The vorticity at which a superconducting disc nucleates in a uniform field

The linearized Ginzburg–Landau operator H = (−i∇ − A)² − 16r² acts on the continuum disc r < 1, with ∂ψ/∂r = 0 at r = 1. The field is B = 8, so A_φ = 4r. Which angular factor e^(imφ) has the lowest level E, and what is E?

Bounds are rounded outwards (lower ones down, upper ones up). Gaps come from the printed numbers.

The enclosed flux is Φ = 4r² quanta, and sector m has the potential (m − Φ)²/r² − 16r². Since 0 ≤ Φ ≤ 4, any m < 0 or m > 4 has a higher potential everywhere than the nearer of those two, and can't be lowest. Put x = r² and write the radial function as r^|m| f(x). For f > 0 obeying the boundary conditions, a sector's lowest level lies within the range of Hf/f (Barta). When its numerator and denominator are expanded in x^j(1 − x)^(n − j), with n the larger degree, Hf/f is a weighted mean of the ratios of their coefficients. Numerical solutions suggest separating the sectors at −6.5.

m = 2: Hf = −4x f″ − 12f′ − 16f, with f′(1) = −f(1).
  f = 41 − 32x + 9x² − x³, f′ = −32 + 18x − 3x²,
  Hf/f = (−272 + 224x − 84x² + 16x³)/(41 − 32x + 9x² − x³).
The ratios are −272/41 ≈ −6.634, −592/91 ≈ −6.505, −452/68 ≈ −6.647, −116/17 ≈ −6.824, all below −6.5.

m = 0: Hf = −4x f″ − 4f′, with f′(1) = 0.
  f = 1, f′ = 0,
  Hf/f = 0.
The ratios are 0/1 ≈ 0.00, all above −6.5.

m = 1: Hf = −4x f″ − 8f′ − 8f, with f′(1) = −½f(1).
  f = 3 − x, f′ = −1,
  Hf/f = (−16 + 8x)/(3 − x).
The ratios are −16/3 ≈ −5.33, −8/2 ≈ −4.00, all above −6.5.

m = 3: Hf = −4x f″ − 16f′ − 24f, with f′(1) = −(3/2)f(1).
  f = 85 − 93x + 40x² − 9x³ + x⁴, f′ = −93 + 80x − 27x² + 4x³,
  Hf/f = (−552 + 632x − 312x² + 104x³ − 24x⁴)/(85 − 93x + 40x² − 9x³ + x⁴).
The ratios are −552/85 ≈ −6.494, −1576/247 ≈ −6.381, −1728/271 ≈ −6.376, −832/132 ≈ −6.303, −152/24 ≈ −6.333, all above −6.5.

m = 4: Hf = −4x f″ − 20f′ − 32f, with f′(1) = −2f(1).
  f = 10 − 13x + 6x² − x³, f′ = −13 + 12x − 3x²,
  Hf/f = (−60 + 128x − 108x² + 32x³)/(10 − 13x + 6x² − x³).
The ratios are −60/10 ≈ −6.00, −52/17 ≈ −3.06, −32/10 ≈ −3.20, −8/2 ≈ −4.00, all above −6.5.

So the ground state has m = 2. Polynomials fitted to flatten Hf/f about the numerical energies, checked exactly, for it and for m = 3, which lies about 0.322 higher:
degree | E ≥ | E ≤ | m = 3 level ≥ | ≤ | E's gap/splitting | seconds
3 | −6.685 | −6.658 | −6.45 | −6.25 | 0.084 | 0.01
4 | −6.67196 | −6.67132 | −6.3536 | −6.3465 | 0.0020 | 0.02
6 | −6.67163686 | −6.67163671 | −6.3500137 | −6.3500093 | 4.7e-7 | 0.02

The candidate sectors' lowest levels are about 0.000 (m = 0), −4.610 (m = 1), −6.672 (m = 2), −6.350 (m = 3) and −3.724 (m = 4).

The lowest sector as B is scaled:
factor | m | lower | upper
0.3 | 1 | −8.3439 | −8.3438
0.55 | 1 | −8.0960 | −8.0959
0.85 | 2 | −7.2823 | −7.2822
1 | 2 | −6.6717 | −6.6716
1.1 | 3 | −6.3644 | −6.3643